Lowest level of a nonomino with attractive walls

· · A ·
B C D ·
E F G H
I · · ·

In the union of these 9 unit squares, a particle has the energy ∫|∇ψ|² + ∮αψ², so that ∂ψ/∂n + αψ = 0 on the boundary. Here α = −1 on every wall. Bound the lowest eigenvalue λ, in the continuum. How does λ respond to a change of one wall?

Bounds are rounded outwards (lower ones down, upper ones up). Gaps come from the printed bounds.

A constant ψ gives λ ≤ (−1×16)/9 = −16/9. Along a straight run of squares, the energy per unit probability is at least the lowest level of an interval with the same length and end coefficients.

direction | runs | length | α at the ends | level ≥
along x | A, I | 1 | −1, −1 | −2.383
along x | BCD | 3 | −1, −1 | −1.170
along x | EFGH | 4 | −1, −1 | −1.067
along y | ADG, BEI | 3 | −1, −1 | −1.170
along y | CF | 2 | −1, −1 | −1.440
along y | H | 1 | −1, −1 | −2.383

No square's two runs are cheaper than A's, so slicing gives λ ≥ −3.553.

From above, try a piecewise bilinear ψ with these corner values:

 ·  · 16 15  ·
 2  1  4  6  ·
 1  1  1  4 17
 3  2  2  6 17
 8  8  ·  ·  ·

Summed over A to I, ∫|∇ψ|² = (672 + 4 + 36 + 76 + 16 + 6 + 88 + 874 + 184)/6 = 326 and ∫ψ² = (4116 + 58 + 126 + 544 + 118 + 84 + 424 + 4792 + 1084)/36 = 1891/6. The integral of ψ² is 1212 where α = −1. So λ ≤ −5316/1891 ≤ −2.811.

Hersch's method gives each shared edge its own number p, and adds p∫ψ² over that edge to the energy on one side and −p∫ψ² on the other, which changes nothing in total. Each square then separates into intervals with these Robin coefficients at their ends (α at walls), and λ is at least the lowest square's level. The table gives each interval's two coefficients and its ground state, with rounded constants and coordinates measured within the square, and adds up the exact levels, each rounded down.

square | x ends: ground state | y ends: ground state | level ≥
A | (−1, −1): cosh(1.54x − 0.77) | (1.36, −1): sinh(0.948y + 0.86) | −2.383 − 0.899 = −3.282
B | (−1, −0.09): cosh(1.22(1−x) − 0.074) | (−0.46, −1): cosh(1.33y − 0.36) | −1.497 − 1.778 = −3.275
C | (0.09, −1.2): cosh(1.35x + 0.067) | (−0.01, −1): cosh(1.20y − 0.0083) | −1.823 − 1.446 = −3.269
D | (1.2, −1): sinh(0.970x + 1.1) | (−0.15, −1.36): cosh(1.53y − 0.099) | −0.941 − 2.330 = −3.271
E | (−1, 0.47): cosh(1.09(1−x) + 0.46) | (−1.36, 0.46): cosh(1.44(1−y) + 0.33) | −1.197 − 2.077 = −3.274
F | (−0.47, −1.03): cosh(1.36x − 0.36) | (−1, 0.01): cosh(1.20(1−y) + 0.0084) | −1.840 − 1.434 = −3.274
G | (1.03, −1.36): cosh(1.39x + 0.96) | (−1, 0.15): cosh(1.16(1−y) + 0.13) | −1.920 − 1.353 = −3.273
H | (1.36, −1): sinh(0.948x + 0.86) | (−1, −1): cosh(1.54y − 0.77) | −0.899 − 2.383 = −3.282
I | (−1, −1): cosh(1.54x − 0.77) | (−1, 1.36): sinh(0.948(1−y) + 0.86) | −2.383 − 0.899 = −3.282

Hence λ ≥ −3.282, set by A, H and I. Subdividing tightens this. Each row below uses the optimal p on its grid for the lower bound, and Rayleigh–Ritz with piecewise biquadratic functions for the upper one. Graded parts grow as 1:3:5:… from both ends.

parts per side | numbers p | functions | lower | upper | gap/(−upper) | time
1 | 10 | 53 | −3.280 | −3.241 | 1.2% | 10 ms
2 equal | 56 | 177 | −3.263 | −3.247 | 0.49% | 20 ms
4 graded | 256 | 641 | −3.2545 | −3.2503 | 0.13% | 0.1 s
8 graded | 1088 | 2433 | −3.2519 | −3.2507 | 0.037% | 0.1 s
16 graded | 4480 | 9473 | −3.25114 | −3.25085 | 0.0089% | 0.6 s

With a single wall changed, the same two methods give these enclosures of λ, for seven of the ten walls.

wall | α | lower | upper
right of AD | −1 → 0 | −3.211 | −3.210
left of BEI | −1 → 0 | −3.246 | −3.244
bottom of FGH | −1 → 0 | −3.199 | −3.198
right of H | −1 → 0 | −3.213 | −3.211
left of A | −1 → 0 | −3.217 | −3.216
bottom of I | −1 → 0 | −3.246 | −3.245
top of A | −1 → 0 | −3.217 | −3.215